A waveguide of width 3 with four bulges

x | 0 | 3 | 6 | 7 | 11 | 14 | 16 | 19 | 20 | 24 | 28 | 29
ceiling | 3 | 1 | 4 | 2 | 2 | 4 | 3 | 5 | 4 | 3 | 6 | 3
floor | 0 | 0 | 0 | 0 | 0 | 0 | 0 | 0 | 0 | 0 | 0 | 0

Two hard walls run straight between these heights, and level beyond them. Bound the eigenvalues λₙ of −∇² below the continuum.

Bounds are rounded outwards (lower ones down, upper ones up), and all levels with the potential V are rounded down. Gaps and percentages come from the printed numbers.

The continuum's edge is π²/9 = 1.096623. A cross-section of width w costs at least V = π²/w², so the lowest level of −f″ + Vf is a lower bound. Trial states f(x) times the local transverse ground state instead see W = V + (π²(a² + ab + b²)/3 + (a − b)²/4)/w², where a and b are the floor's and ceiling's slopes. So every level of −f″ + Wf is an upper bound (Born–Huang).

x | w | a, b | Ww²
0 to 3 | 3 to 1 | 0, −2/3 | 31π²/27 + 1/9 = 11.44
3 to 6 | 1 to 4 | 0, 1 | 4π²/3 + 1/4 = 13.41
6 to 7 | 4 to 2 | 0, −2 | 7π²/3 + 1 = 24.03
7 to 11 | 2 | 0, 0 | π² = 9.870
11 to 14 | 2 to 4 | 0, 2/3 | 31π²/27 + 1/9 = 11.44
14 to 16 | 4 to 3 | 0, −1/2 | 13π²/12 + 1/16 = 10.75
16 to 19 | 3 to 5 | 0, 2/3 | 31π²/27 + 1/9 = 11.44
19 to 20 | 5 to 4 | 0, −1 | 4π²/3 + 1/4 = 13.41
20 to 24 | 4 to 3 | 0, −1/4 | 49π²/48 + 1/64 = 10.09
24 to 28 | 3 to 6 | 0, 3/4 | 19π²/16 + 9/64 = 11.86
28 to 29 | 6 to 3 | 0, −3 | 4π² + 9/4 = 41.73

At the energy edge − κ², the solution that decays on the left starts with f′/f = κ. By Sturm, a level lies lower exactly if f has a node or ends with f′/f < −κ. In unit steps, integrate with each step's least V at κ = 0.75, and with its largest W at κ = 0.45. The integration carries unrounded values.

to x | w there | least V | f′/f | largest W | f′/f
1 | 7/3 | 1.097 | 0.750 | 2.102 | 1.001
2 | 5/3 | 1.813 | 1.084 | 4.119 | 1.768
3 | 1 | 3.553 | 1.713 | 11.443 | 3.245
4 | 2 | 2.467 | 1.408 | 13.409 | 3.537
5 | 3 | 1.097 | 0.860 | 3.352 | 1.621
6 | 4 | 0.617 | 0.512 | 1.490 | 0.899
7 | 2 | 0.617 | 0.395 | 6.007 | 2.240
8 | 2 | 2.467 | 1.298 | 2.467 | 1.313
9 | 2 | 2.467 | 1.384 | 2.467 | 1.259
10 | 2 | 2.467 | 1.390 | 2.467 | 1.255
11 | 2 | 2.467 | 1.390 | 2.467 | 1.254
12 | 8/3 | 1.388 | 0.985 | 2.861 | 1.393
13 | 10/3 | 0.888 | 0.692 | 1.609 | 0.925
14 | 4 | 0.617 | 0.461 | 1.030 | 0.560
15 | 7/2 | 0.617 | 0.374 | 0.878 | 0.348
16 | 3 | 0.806 | 0.464 | 1.195 | 0.472
17 | 11/3 | 0.734 | 0.454 | 1.271 | 0.569
18 | 13/3 | 0.526 | 0.306 | 0.851 | 0.333
19 | 5 | 0.395 | 0.121 | 0.609 | 0.013
20 | 4 | 0.395 | −0.022 | 0.838 | −0.044
21 | 15/4 | 0.617 | 0.059 | 0.718 | −0.242
22 | 7/2 | 0.702 | 0.207 | 0.824 | −0.418
23 | 13/4 | 0.806 | 0.383 | 0.955 | −0.608
24 | 3 | 0.934 | 0.551 | 1.121 | −0.912
25 | 15/4 | 0.702 | 0.466 | 1.318 | −2.721
26 | 9/2 | 0.487 | 0.284 | 0.843 | node
27 | 21/4 | 0.358 | 0.075 | 0.586 | –
28 | 6 | 0.274 | −0.195 | 0.430 | –
29 | 3 | 0.274 | −0.610 | 4.636 | –

The first ends above −0.75 with no node, so no level is below 0.5341. The second has a node, so λ₁ ≤ 0.8942. These and finer steps give these levels, where with V only the first is a bound:

step | levels with V | with W
1 | 0.5481, 0.6167, 0.8753, 1.0089 | 0.8878, 1.0432
1/4 | 0.6069, 0.6730, 0.9536, 1.0806 | 0.7993, 0.8950
1/32 | 0.6290, 0.6918, 0.9791 | 0.7760, 0.8602, 1.0813

Cutting off a lead 1.5 widths down with a Robin wall of coefficient κ leaves a tail that costs at least its threshold minus κ². So λₙ is at least the smaller of that and the cut region's n-th level, which finite elements bound by Lehmann–Goerisch. The same functions, with tails that decay at the rate κ, give upper bounds. Binding is the edge minus the upper bound.

n | κ | lower | upper | binding/edge | gap/binding
1 | 0.6095 | 0.724945 | 0.724953 | 33.9% | 0.0022%
2 | 0.5777 | 0.762724 | 0.762743 | 30.4% | 0.0057%
3 | 0.2502 | 1.03394 | 1.03396 | 5.71% | 0.032%

Neumann cuts at x = 0 and 29 leave level 4 at or above 1.180, so exactly three levels lie below the edge. Of the binding energies of the first three, in steps of 1/32, V gives 126%, 121% and 188%, and W gives 86%, 71% and 24%.